Choosing N-representability conditions beyond P, Q and G: 8 electrons in 8 orbitals of thioketene with its C2–S bond stretched to 2.70 Å

Thioketene (C₂H₂S, SMILES C=C=S, with its heavy atoms numbered from the left), with its C2–S bond stretched from 1.56 to 2.70 Å. It lies in the yz plane. Bond lengths in Å: C1–C2 1.29; C1–H4, C1–H5 1.08. We keep 8 electrons in 8 localized RHF/def2-SVP orbitals, and freeze the other 22. Filled in the mean field: 1 = σ(C1–H4), 2 = σ(C1–H5), 3 = sp(C2), 4 = πx(C1–C2). Empty: 5 = py(C2), 6 = πx*(C1–C2), 7 = σ*(C1–H4), 8 = σ*(C1–H5).

H = Σ h_pq E_pq + ½ Σ (pq|rs)(E_pq E_rs − δ_qr E_ps), where E_pq = a_p†a_q + b_p†b_q, and a and b annihilate up and down electrons. Our bounds are for this finite model, defined by these rounded integrals, with h_pq = h_qp, (pq|rs) = (qp|rs) = (rs|pq) and all others zero. Repulsion integrals under 15 were replaced by their mean field. All energies are in millihartree.
h11 = −3447, h22 = −3447, h33 = −2842, h44 = −3145, h55 = −2883, h66 = −2943, h77 = −2541, h88 = −2541, h12 = −99, h13 = 19, h15 = −24, h17 = −392, h18 = −47, h23 = 19, h25 = 24, h27 = −47, h28 = −392, h46 = −160, h57 = 64, h58 = −64, h78 = −10
(11|11) = 683, (11|22) = 406, (11|33) = 238, (11|44) = 384, (11|55) = 305, (11|66) = 399, (11|77) = 635, (11|88) = 412, (22|22) = 683, (22|33) = 238, (22|44) = 384, (22|55) = 305, (22|66) = 399, (22|77) = 412, (22|88) = 635, (33|33) = 608, (33|44) = 379, (33|55) = 531, (33|66) = 426, (33|77) = 230, (33|88) = 230, (44|44) = 466, (44|55) = 430, (44|66) = 472, (44|77) = 376, (44|88) = 376, (55|55) = 606, (55|66) = 461, (55|77) = 293, (55|88) = 293, (66|66) = 505, (66|77) = 390, (66|88) = 390, (77|77) = 646, (77|88) = 416, (88|88) = 646
(12|12) = 18, (14|14) = 19, (15|15) = 22, (16|16) = 23, (17|17) = 149, (18|18) = 20, (24|24) = 19, (25|25) = 22, (26|26) = 23, (27|27) = 20, (28|28) = 149, (34|34) = 28, (35|35) = 78, (36|36) = 50, (46|46) = 137, (56|56) = 19, (67|67) = 17, (68|68) = 17, (78|78) = 20
(11|12) = 20, (11|15) = 71, (11|25) = −18, (11|27) = 24, (11|28) = 97, (11|46) = 105, (11|58) = −15, (22|12) = 20, (22|15) = 18, (22|17) = 97, (22|18) = 24, (22|25) = −71, (22|46) = 105, (22|57) = 15, (33|12) = −15, (33|15) = −41, (33|17) = 31, (33|25) = 41, (33|28) = 31, (33|46) = −129, (44|17) = 76, (44|28) = 76, (44|57) = 15, (44|58) = −15, (44|78) = −16, (55|12) = −19, (55|15) = −46, (55|17) = 46, (55|18) = −16, (55|25) = 46, (55|27) = −16, (55|28) = 46, (55|46) = −105, (55|78) = −20, (66|17) = 85, (66|28) = 85, (66|57) = 19, (66|58) = −19, (77|12) = 15, (77|15) = 64, (77|25) = −22, (77|27) = 19, (77|28) = 101, (77|46) = 106, (77|58) = −18, (88|12) = 15, (88|15) = 22, (88|17) = 101, (88|18) = 19, (88|25) = −64, (88|46) = 106, (88|57) = 18
(12|18) = 17, (12|27) = 17, (12|46) = 16, (14|16) = 19, (14|67) = 15, (15|46) = 36, (16|67) = 17, (17|28) = 40, (17|46) = 35, (17|57) = 27, (18|78) = 17, (24|26) = 19, (24|68) = 15, (25|46) = −36, (26|68) = 17, (27|78) = 17, (28|46) = 35, (28|58) = −27, (34|36) = −36

How cheaply can we bound the energy E of the lowest singlet to within 1? The variational 2-RDM (two-electron reduced density matrix) lower bound, or bootstrap, is a semidefinite program. Its unknowns are the one- and two-body moments (expectation values), and it minimizes ⟨H⟩ under conditions that the true state meets. The moments that it finds, the minimizer, need not be those of any state. They can be taken real, and averaged over spin rotations and the changes of orbitals' signs that leave H unchanged. We start with the sum rules ⟨N⟩ = 8, ⟨E_pq N⟩ = 8⟨E_pq⟩ and ⟨S²⟩ = 0, and with ⟨O†O⟩ ≥ 0 for every O that removes two electrons (the P condition), adds two (Q) or moves one (G). At each step we try further conditions, going on to larger ones, up to a limit, if none gains much. We shortlist them by their results, and from that list keep the cheapest that meets the target, or else the cheapest that gains at least nine tenths as much as the best.

For orbital 1, say, α1 = a1†a1, β1 = b1†b1, α1′ = 1 − α1, n1 = E11, m1 = 2 − n1, S1 is its spin, and z1, s1 and d1 project on zero, single and double occupation. A configuration lists the number of electrons in each orbital. The upper bound comes from a trial state, here the lowest singlet eigenvector, at −15452.17. Its main configurations, with their weights rounded down, are 22220000 92.5%, 22200200 2.6%, 22022000 1.6%, 02220020 0.62%, 20220002 0.62%, 21211100 0.40%. Numbers are computed in floating point unless they are called proved. Proved bounds are rounded outwards. Unproved energies and gains can be off by 1 in their last digit, as we round them so that they add up. Working uses the printed numbers, an expectation value given without working uses the unrounded moments, and a 0 may be a small number rounded.

Step 1. P, Q and G give −15467.44, which leaves a gap of 15.27. We show a few of the moments, rounded, in units of 10⁻³. We mostly pick ones that differ a lot from the trial state's, or that a test below depends on.
moment | meaning | trial state | minimizer
d6 | πx*(C1–C2) doubly occupied | 30 | 38
m3m4 | holes in sp(C2) times holes in πx(C1–C2) | 2 | 87
m3n6 | holes in sp(C2) times electrons in πx*(C1–C2) | 10 | 98
n5n6 | electrons in py(C2) times electrons in πx*(C1–C2) | 12 | 86
S4·S6 | spin correlation of πx(C1–C2) and πx*(C1–C2) | −8 | −10
E54² | a pair from πx(C1–C2) to py(C2) | 25 | 96
E71² | a pair from σ(C1–H4) to σ*(C1–H4) | −162 | −191
Against the trial state, the minimizer changes the terms of H that move no electrons by +23.5. Among the others, it saves most on moving a pair from σ(C1–H4) to σ*(C1–H4) (−4.3), then a pair from σ(C1–H5) to σ*(C1–H5) (−4.3), then a pair from sp(C2) to πx*(C1–C2) (−4.2).
With K = n5 + n6 + n7 + n8 electrons excited, ⟨K(K − 1)⟩/⟨K⟩ would be 1 for double excitations alone. It is 1.08 in the trial state and 2.89 in the minimizer, whose excitations come in larger bunches.

Erdahl's T1 condition is ⟨O†O + OO†⟩ ≥ 0 for any sum O of products of three annihilators. The three-body terms cancel. T2 is like T1, but for products of a creator followed by two annihilators. The negative eigenvalues of the whole T1 matrix, over spin orbitals, add up to −679 in those units, with most weight on products of the orbitals 356 (8%), 147 (5%), 248 (5%) and 366 (3%). Those of T2 add up to −3008, led by 4†35 (3%), 4†36 (3%), 5†46 (3%) and 6†45 (2%).

To find the numbered tests, we scan thousands of simple inequalities at the minimizer, and pick a few that it breaks, favouring short ones with a large estimated gain.

(1) An odd number of electrons in πx(C1–C2) leaves a net spin. With Y = m4 − 1 and T = S4 + 2 S6, Y + 2Tz is odd, so its square is at least 1, and averaging over rotations gives 3Y² + 4T² ≥ 3.
⟨Y²⟩ = ⟨1 − m4 + 2 z4⟩ = 1000 − 88 + 2(33) = 978
⟨T²⟩ = ⟨¾ s4 + 3 s6 + 4 S4·S6⟩ = ¾(22) + 3(9) + 4(−10) = 3.5
⟨3Y² + 4T² − 3⟩ = 3(978) + 4(3.5) − 3000 = −52, which is impossible. The trial state gives 1.6.

(2) This tests the amplitude for moving a pair from πx(C1–C2) to πx*(C1–C2) with the T2 operators u = b5†a4a6, v = b6†a4a5 and w = b4†a5a6, writing (u,v) for ⟨u†v + vu†⟩.
(u,u) = ⟨α4β5′α6 + α4′β5α6′⟩ = ⟨½ n6 + ¼ m4n5 − ¼ m4n6 − ¼ n5n6 + ⅓ S4·S5 + ⅓ S4·S6 + ⅓ S5·S6⟩ = ½(84) + ¼(77) − ¼(155) − ¼(86) + ⅓(−10) + ⅓(−10) + ⅓(4) ≈ −4.3, which is already impossible
(v,v) = ⟨α4α5β6′ + α4′α5′β6⟩ = ⟨½ n5 − ¼ m4n5 + ¼ m4n6 − ¼ n5n6 + ⅓ S4·S5 + ⅓ S4·S6 + ⅓ S5·S6⟩ = ½(75) − ¼(77) + ¼(155) − ¼(86) + ⅓(−10) + ⅓(−10) + ⅓(4) ≈ 30
(w,w) = ⟨β4′α5α6 + β4α5′α6′⟩ = ⟨1 − ½ m4 − ½ n5 − ½ n6 + ¼ m4n5 + ¼ m4n6 + ¼ n5n6 + ⅓ S4·S5 + ⅓ S4·S6 + ⅓ S5·S6⟩ = 1000 − ½(88) − ½(75) − ½(84) + ¼(77) + ¼(155) + ¼(86) + ⅓(−10) + ⅓(−10) + ⅓(4) ≈ 951
(u,v) = ⟨−a6†b6†b5a5⟩ = ⟨−½ E65²⟩ = −½(11) = −5.5
(u,w) = ⟨−a5†b5†b4a4⟩ = ⟨−½ E54²⟩ = −½(96) = −48
(v,w) = ⟨a6†b6†b4a4⟩ = ⟨½ E64²⟩ = ½(−332) = −166
For O = 6u + 4v + w, (O,O) = 36(−4.3) + 16(30) + 951 + 48(−5.5) + 12(−48) + 8(−166) ≈ −892, which is impossible. The trial state gives 153. Mixing in 892/1045 ≈ 85% of the trial state would repair it, so alone it can close at most that much of the gap.

(3) This tests the amplitude for moving a pair from πx(C1–C2) to πx*(C1–C2) with the T1 operators u = a3a6b6, v = a3a5b5 and w = a3a4b4.
(u,u) = ⟨α3α6β6 + α3′α6′β6′⟩ = ⟨½ m3 + d6 − ½ m3n6⟩ = ½(65) + 38 − ½(98) = 21.5
(v,v) = ⟨α3α5β5 + α3′α5′β5′⟩ = ⟨½ m3 + d5 − ½ m3n5⟩ = ½(65) + 28 − ½(121) = 0
(w,w) = ⟨α3α4β4 + α3′α4′β4′⟩ = ⟨1 − ½ m3 − m4 + z4 + ½ m3m4⟩ = 1000 − ½(65) − 88 + 33 + ½(87) = 956
(u,v) = ⟨a6†b6†b5a5⟩ = ⟨½ E65²⟩ = ½(11) = 5.5
(u,w) = ⟨a6†b6†b4a4⟩ = ⟨½ E64²⟩ = ½(−332) = −166
(v,w) = ⟨a5†b5†b4a4⟩ = ⟨½ E54²⟩ = ½(96) = 48
For O = 5u − 4v + w, (O,O) = 25(21.5) + 16(0) + 956 − 40(5.5) + 10(−166) − 8(48) = −770.5, which is impossible. The trial state gives 250.

Braces limit O to some orbitals. Three sets in braces give the orbitals for each of O's three factors. Doublet or quartet limits O to that spin. We can ask that a few orbitals have a positive reduced density matrix, with only the electron numbers and spins that the other orbitals can complete. Its higher moments are new unknowns, shared with any other condition on those orbitals.
A condition's cost is its number of Lagrange multipliers: one for an equation or inequality, and r(r + 1)/2 for each spin block with r rows, which makes 6304 for P, Q and G. Its least eigenvalue is that of its matrix at the current minimizer, in the moments' units, with a row for each distinct product of operators. Its gain is the rise in the bound when we add it and solve again. A density matrix has a row for each allowed state. Higher moments are chosen to make the least eigenvalue as large as possible, even where kept conditions share them.
To search for good orbitals for a type of condition, we estimate the gains of many choices, solve with up to three of the most promising, and list the best. Other candidates may just take the orbitals of a numbered test. In all we solve with 13 conditions, and list 10.
condition | cost | least eigenvalue | gain
(1) alone | 1 | – | 0.20
(2) alone | 1 | – | 1.73
(3) with any coefficients | 6 | −19 | 1.80
density matrix of {4,6} | 15 | −0.68 | 0.21
T1 on {3,4,6} | 37 | −9.9 | 1.21
T1 on {3}{4,5,6}{4,5,6} | 51 | −20 | 3.13
density matrix of {3,4,6} | 105 | −1.6 | 2.74
quartet T2 on {4,5,6}†{3,5,6}{4,5,6} | 171 | −17 | 2.63
T2 on {4,5,6}†{4,5}{5,6} | 276 | −17 | 2.49
quartet T2 on {1,4,5,6} | 300 | −18 | 3.16
We keep T1 on {3}{4,5,6}{4,5,6}, and the gap falls to 12.14.

Step 2.
moment | meaning | trial state | minimizer
d6 | πx*(C1–C2) doubly occupied | 30 | 33
m3n7 | holes in sp(C2) times electrons in σ*(C1–H4) | 1 | 33
m3n8 | holes in sp(C2) times electrons in σ*(C1–H5) | 1 | 33
m4n6 | holes in πx(C1–C2) times electrons in πx*(C1–C2) | 122 | 140
E71² | a pair from σ(C1–H4) to σ*(C1–H4) | −162 | −190
⟨K(K − 1)⟩/⟨K⟩ is 2.50, against 1.08 in the trial state.

The negative eigenvalues of T1 add up to −473, led by 167 (5%), 268 (5%), 345 (4%) and 147 (4%). Those of T2 add up to −2175, led by 6†46 (2%), 6†35 (2%), 6†47 (1%) and 6†48 (1%).

(4) W = 2 S4·S6 − S2·S6 vanishes unless πx*(C1–C2) has an unpaired electron. If only orbital 4 has one too, W ≥ −3/2, and if only 2 has, W ≥ −¼. If both have, W is ¼ in the quartet and −¼ ± ½√7 in the doublets. So, rounding down, W ≥ −(13/8) s6.
⟨(13/8) s6 + 2 S4·S6 − S2·S6⟩ = −6, which is impossible. The trial state gives 1.5.

(5) This tests the amplitude for moving a pair from sp(C2) to py(C2) with the T1 operators u = a4b4a6, v = a3b3a6 and w = a5b5a6.
(u,u) = ⟨α4β4α6 + α4′β4′α6′⟩ = ⟨½ n6 + z4 − ½ m4n6⟩ = ½(77) + 29 − ½(140) = −2.5, which is already impossible
(v,v) = ⟨α3β3α6 + α3′β3′α6′⟩ = ⟨½ n6 + z3 − ½ m3n6⟩ = ½(77) + 26 − ½(31) = 49
(w,w) = ⟨α5β5α6 + α5′β5′α6′⟩ = ⟨1 − n5 − ½ n6 + d5 + ½ n5n6⟩ = 1000 − 67 − ½(77) + 27 + ½(36) = 939.5
(u,v) = ⟨a4†b4†b3a3⟩ = ⟨½ E43²⟩ = ½(12) = 6
(u,w) = ⟨a5†b5†b4a4⟩ = ⟨½ E54²⟩ = ½(45) = 22.5
(v,w) = ⟨a5†b5†b3a3⟩ = ⟨½ E53²⟩ = ½(−289) = −144.5
For O = 15u − 4v − w, (O,O) = 225(−2.5) + 16(49) + 939.5 − 120(6) − 30(22.5) + 8(−144.5) = −1390, which is impossible. The trial state gives 317. So alone it can close at most 1390/1707 ≈ 81% of the gap.

We solve with 20 conditions, and list 12. From a long list like this one we also drop some at random, but never the best of all.
condition | cost | least eigenvalue | gain
(5) alone | 1 | – | 0.43
T1 on {6}{3,4,5}{3,4,5} | 51 | −5.4 | 0.53
density matrix of {2,4,6} | 105 | −0.31 | 0.39
density matrix of {3,4,6} | 105 | −0.41 | 0.86
doublet T2 on {2,5}†{2,5}{4,6} | 136 | −4.5 | 0.63
quartet T2 on {1,4,5,6} | 300 | −4.4 | 1.15
(4) for every choice of orbitals | 336 | – | 0.18
T2 on {1,2,4,5,6,7}†{6}{4,7} | 378 | −2.5 | 0.48
density matrices of {1,4,6}, {2,5,8}, {3,4,6} and {4,5,6} | 420 | −0.41 | 2.33
quartet T2 on {1,2,5}†{1,4,5,6}{2,4,5,6} | 465 | −7.1 | 1.87
T1 on {1,2,5,7,8} | 875 | −4.1 | 1.84
doublet T2 on {1,5,7,8}†{7,8}{1,2,5} | 1176 | −5.1 | 0.90
We keep the density matrices of {1,4,6}, {2,5,8}, {3,4,6} and {4,5,6}, and the gap falls to 9.81.

Step 3. The unit is now 10⁻⁴.
moment | meaning | trial state | minimizer
m1m3 | holes in σ(C1–H4) times holes in sp(C2) | 9 | 358
m1n7 | holes in σ(C1–H4) times electrons in σ*(C1–H4) | 294 | 425
m3n7 | holes in sp(C2) times electrons in σ*(C1–H4) | 14 | 365
n5n7 | electrons in py(C2) times electrons in σ*(C1–H4) | 14 | 344
E51E64 | electrons from σ(C1–H4) to py(C2) and from πx(C1–C2) to πx*(C1–C2) | −1241 | −1883
⟨K(K − 1)⟩/⟨K⟩ is 2.33, against 1.08 in the trial state.

The negative eigenvalues of T1 add up to −4076, led by 147 (6%), 356 (5%), 345 (5%) and 167 (4%). Those of T2 add up to −19012, led by 5†37 (2%), 3†15 (2%), 6†48 (2%) and 6†46 (2%).

(6) This tests the amplitude for moving two electrons from σ(C1–H5) and σ*(C1–H4) to σ(C1–H4) and σ*(C1–H5) with the T1 operators u = b1a2a7, v = a2b2a8 and w = a1b1a8.
(u,u) = ⟨β1α2α7 + β1′α2′α7′⟩ = ⟨½ n7 + ¼ m1m2 − ¼ m1n7 − ¼ m2n7 − ⅓ S1·S2 − ⅓ S1·S7 + ⅓ S2·S7⟩ = ½(231) + ¼(74) − ¼(425) − ¼(96) − ⅓(9) − ⅓(−12) + ⅓(−11) ≈ 1.1
(v,v) = ⟨α2β2α8 + α2′β2′α8′⟩ = ⟨½ n8 + z2 − ½ m2n8⟩ = ½(220) + 106 − ½(406) = 13
(w,w) = ⟨α1β1α8 + α1′β1′α8′⟩ = ⟨½ n8 + z1 − ½ m1n8⟩ = ½(220) + 109 − ½(110) = 164
(u,v) = ⟨−a8†b2†b1a7⟩ = ⟨−⅓ E21E87 − ⅙ E81E27⟩ = −⅓(−8) − ⅙(−10) ≈ 4.3
(u,w) = ⟨−a1†a8†a7a2⟩ = ⟨−⅙ E12E87 + ⅙ E82E17⟩ = −⅙(−66) + ⅙(174) = 40
(v,w) = ⟨a2†b2†b1a1⟩ = ⟨½ E21²⟩ = ½(102) = 51
For O = 5u + 3v − 2w, (O,O) = 25(1.1) + 9(13) + 4(164) + 30(4.3) − 20(40) − 12(51) = −482.5, which is impossible. The trial state gives 237.

(7) This tests the amplitude for moving two electrons from σ(C1–H4) and πx(C1–C2) to py(C2) and πx*(C1–C2) with the T2 operators u = a5†a1a7, v = a4†a6a7 and w = b4†b6a7.
(u,u) = ⟨α1α5′α7 + α1′α5α7′⟩ = ⟨½ n7 + ¼ m1n5 − ¼ m1n7 − ¼ n5n7 − ⅓ S1·S5 + ⅓ S1·S7 − ⅓ S5·S7⟩ = 25
(v,v) = ⟨α4′α6α7 + α4α6′α7′⟩ = ⟨1 − ½ m4 − ½ n6 − ½ n7 + ¼ m4n6 + ¼ m4n7 + ¼ n6n7 − ⅓ S4·S6 − ⅓ S4·S7 + ⅓ S6·S7⟩ = 9591
(w,w) = ⟨β4′β6α7 + β4β6′α7′⟩ = ⟨1 − ½ m4 − ½ n6 − ½ n7 + ¼ m4n6 + ¼ m4n7 + ¼ n6n7 − ⅓ S4·S6 + ⅓ S4·S7 − ⅓ S6·S7⟩ = 9594
(u,v) = ⟨a5†a6†a4a1⟩ = ⟨⅙ E51E64 − ⅙ E61E54⟩ = −494
(u,w) = ⟨a5†b6†b4a1⟩ = ⟨⅓ E51E64 + ⅙ E61E54⟩ = −447
(v,w) = ⟨a4†b6†b4a6⟩ = ⟨−⅔ S4·S6⟩ = 72
For O = 20u + v + w, (O,O) = 400(25) + 9591 + 9594 + 40(−494) + 40(−447) + 2(72) = −8311, which is impossible. The trial state gives 8299. So alone it can close at most 8311/16610 ≈ 50% of the gap.

We solve with 28 conditions, and list 12.
condition | cost | least eigenvalue | gain
(7) alone | 1 | – | 0.18
(7) with any coefficients | 6 | −21 | 0.18
T1 on {1,2,7,8} | 220 | −28 | 0.68
doublet T2 on {1,5,7}†{1,5}{4,6} | 300 | −55 | 0.90
quartet T2 on {1,2,5}†{1,4,5,6}{2,4,5,6} | 465 | −59 | 1.13
T1 on {1,2,5,7,8} | 875 | −37 | 1.83
T2 on {4,5}†{1,7}{4,5,6,7,8} | 912 | −66 | 0.94
density matrix of {1,2,5,7} | 945 | −1.7 | 2.92
density matrix of {1,2,7,8} | 945 | −0.73 | 1.37
quartet T2 on {1,4,5,6,8}†{1,4,5,6,7,8}{2,4,5,6,7,8} | 5565 | −89 | 3.33
T1 on {1,2,4,5,6,7,8} | 6958 | −99 | 4.28
T1 on {1,2,3,4}{5,6,7,8}{1,2,3,4,6,7} | 7318 | −50 | 2.77
We keep T1 on {1,2,4,5,6,7,8}, and the gap falls to 5.53.

Step 4.
moment | meaning | trial state | minimizer
m3n5 | holes in sp(C2) times electrons in py(C2) | 699 | 907
m3n7 | holes in sp(C2) times electrons in σ*(C1–H4) | 14 | 206
m4n5 | holes in πx(C1–C2) times electrons in py(C2) | 122 | 280
n5n7 | electrons in py(C2) times electrons in σ*(C1–H4) | 14 | 229
E51E64 | electrons from σ(C1–H4) to py(C2) and from πx(C1–C2) to πx*(C1–C2) | −1241 | −1557
Against the trial state, the minimizer changes the terms of H that move no electrons by +10.2. Among the others, it saves most on moving two electrons from σ(C1–H4) and πx(C1–C2) to py(C2) and πx*(C1–C2) (−2.3), then a pair from sp(C2) to py(C2) (−2.0), then a pair from σ(C1–H4) to σ*(C1–H4) (−1.7).
⟨K(K − 1)⟩/⟨K⟩ is 1.80, against 1.08 in the trial state.

The negative eigenvalues of T1 add up to −1343, led by 345 (10%), 356 (10%), 137 (6%) and 346 (5%). Those of T2 add up to −6917, led by 4†35 (3%), 6†46 (2%), 5†17 (2%) and 6†35 (2%).

(8) This tests the amplitude for moving an electron from πx(C1–C2) to πx*(C1–C2) with the T1 operators u = b3a4a5, v = b3a5a6 and w = a1b3a6.
(u,u) = ⟨β3α4α5 + β3′α4′α5′⟩ = ⟨½ n5 + ¼ m3m4 − ¼ m3n5 − ¼ m4n5 − ⅓ S3·S4 − ⅓ S3·S5 + ⅓ S4·S5⟩ = 31
(v,v) = ⟨β3α5α6 + β3′α5′α6′⟩ = ⟨½ m3 − ¼ m3n5 − ¼ m3n6 + ¼ n5n6 − ⅓ S3·S5 − ⅓ S3·S6 + ⅓ S5·S6⟩ = 21
(w,w) = ⟨α1β3α6 + α1′β3′α6′⟩ = ⟨½ n6 + ¼ m1m3 − ¼ m1n6 − ¼ m3n6 − ⅓ S1·S3 + ⅓ S1·S6 − ⅓ S3·S6⟩ = 325
(u,v) = ⟨a6†a4β3′ − a6†a4α5⟩ = ⟨⅓ E64m3 − ⅙ E64n5 − ⅙ E63E34 + ⅙ E54E65⟩ = −24
(u,w) = ⟨−a1†a6†a5a4⟩ = ⟨−⅙ E14E65 + ⅙ E64E15⟩ = 69
(v,w) = ⟨a5†a1β3′ − a5†a1α6⟩ = ⟨⅓ E51m3 − ⅙ E51n6 − ⅙ E53E31 + ⅙ E61E56⟩ = 0
For O = 6u + 5v − w, (O,O) = 36(31) + 25(21) + 325 + 60(−24) − 12(69) − 10(0) = −302, which is impossible. The trial state gives 539. So alone it can close at most 302/841 ≈ 36% of the gap.

We solve with 12 conditions, and list 9.
condition | cost | least eigenvalue | gain
(8) alone | 1 | – | 0.07
T1 on {3}{1,5}{4,6} | 46 | −8.3 | 0.12
density matrix of {1,2,5,7} | 945 | −0.91 | 1.29
T2 on {1,2,5}†{4,6}{1,2,5,7} | 1476 | −34 | 0.65
density matrices of {1,2,5,7} and {1,4,5,6} | 1890 | −0.98 | 1.46
quartet T2 on {1,2,4,5,6,7} | 4095 | −36 | 1.09
quartet T2 on {1,2,5,7,8}†{1,2,3,4,5,6,8}{2,3,4,5,6,7,8} | 9870 | −37 | 1.48
quartet T2 on {1,2,4,5,6,7,8} | 10878 | −38 | 1.76
all of T1 | 15792 | −35 | 1.46
We keep quartet T2 on {1,2,4,5,6,7,8}, and the gap falls to 3.77.

Step 5.
moment | meaning | trial state | minimizer
m1m3 | holes in σ(C1–H4) times holes in sp(C2) | 9 | 230
m3n7 | holes in sp(C2) times electrons in σ*(C1–H4) | 14 | 216
n5n7 | electrons in py(C2) times electrons in σ*(C1–H4) | 14 | 202
E53² | a pair from sp(C2) to py(C2) | −2563 | −2738
E51E64 | electrons from σ(C1–H4) to py(C2) and from πx(C1–C2) to πx*(C1–C2) | −1241 | −1425
⟨K(K − 1)⟩/⟨K⟩ is 1.74, against 1.08 in the trial state.

The negative eigenvalues of T1 add up to −1056, led by 356 (9%), 345 (8%), 268 (5%) and 346 (5%). Those of T2 add up to −4883, led by 4†35 (3%), 3†34 (2%), 2†35 (2%) and 3†46 (2%).

T2′ extends T2 by letting each of its two squares add its own single annihilators, on any of the same orbitals, to O. Three-positivity is ⟨O†O⟩ ≥ 0 for every O with terms of degree one and three, with the three-body moments as new unknowns.
We solve with 9 conditions, and list 7.
condition | cost | least eigenvalue | gain
three-positivity on {1,2,3} | 1094 | −7.6 | 0.05
density matrices of {1,2,3,5} and {1,3,5,7} | 1890 | −1.4 | 0.55
doublet T2 on {1,2,3,4,6}†{3,4}{1,2,3,4,5,6} | 5050 | −34 | 0.02
all of T1 | 15792 | −31 | 0.65
T2 on {1,2,3,4,5}†{1,3,4,5,6}{1,2,3,4,5,6} | 18250 | −45 | 0.13
three-positivity on {1,2,5,7,8} | 21330 | −27 | 1.19
T2′ on {1,2,3,4,5,6}†{1,2,3,4,6}{3,4,5,6,7} | 40485 | −74 | 0.96
We keep three-positivity on {1,2,5,7,8}, and the gap falls to 2.58.

Step 6.
moment | meaning | trial state | minimizer
n5 | electrons in py(C2) | 479 | 557
n6n7 | electrons in πx*(C1–C2) times electrons in σ*(C1–H4) | 22 | 109
n6n8 | electrons in πx*(C1–C2) times electrons in σ*(C1–H5) | 22 | 109
E53² | a pair from sp(C2) to py(C2) | −2563 | −2683
E52E64 | electrons from σ(C1–H5) to py(C2) and from πx(C1–C2) to πx*(C1–C2) | 1241 | 1364
⟨K(K − 1)⟩/⟨K⟩ is 1.41, against 1.08 in the trial state.

The negative eigenvalues of T1 add up to −483, led by 356 (10%), 345 (8%), 346 (7%) and 357 (6%). Those of T2 add up to −2425, led by 4†35 (5%), 1†35 (3%), 2†35 (3%) and 3†34 (3%).

We solve with 5 conditions, and list 4.
condition | cost | least eigenvalue | gain
T1 on {1,2,3,4,5,6,8} | 6958 | −14 | 0.17
T2 on {1,2,3,4,6}†{3,5,6}{1,2,3,4,5,6} | 11010 | −32 | 0.06
quartet T2 | 25200 | −22 | 0.25
T2′ on {1,2,3,4,5,6}†{1,2,3,4,6}{3,4,5,6,7} | 40485 | −59 | 0.49
We keep T2′ on {1,2,3,4,5,6}†{1,2,3,4,6}{3,4,5,6,7}, and the gap falls to 2.09.

In one more step we solve with 2 conditions, but the one that we would keep narrows the gap by only 3%. We stop without it.

These six additions cost 80122, and fall short of the target. Leaving out each addition in turn would lose 0.00, 0.00, 0.19, 0.12, 0.72 and 0.49. For comparison, P, Q and G would leave 4.45 with all of T1 at a cost of 15792, or 0.54 with all of T2′ at a cost of 164856.

For the conditions that we kept, the Lagrange multipliers write H as a constant plus terms with nonnegative expectation values (a sum-of-squares certificate, too long to print). Rounding them and the trial state, checking in exact arithmetic and rounding the result outwards proves −15454.26 ≤ E ≤ −15452.16.
Evaluating the certificate in the trial state shows where the remaining gap is, rounded so as to add up: 0.12 in P, 0.16 in Q, 0.65 in G, 0.11 in T1 on {1,2,4,5,6,7,8}, 0.18 in quartet T2 on {1,2,4,5,6,7,8}, 0.28 in three-positivity on {1,2,5,7,8} and 0.59 in T2′ on {1,2,3,4,5,6}†{1,2,3,4,6}{3,4,5,6,7}. The other conditions have under 0.01 each.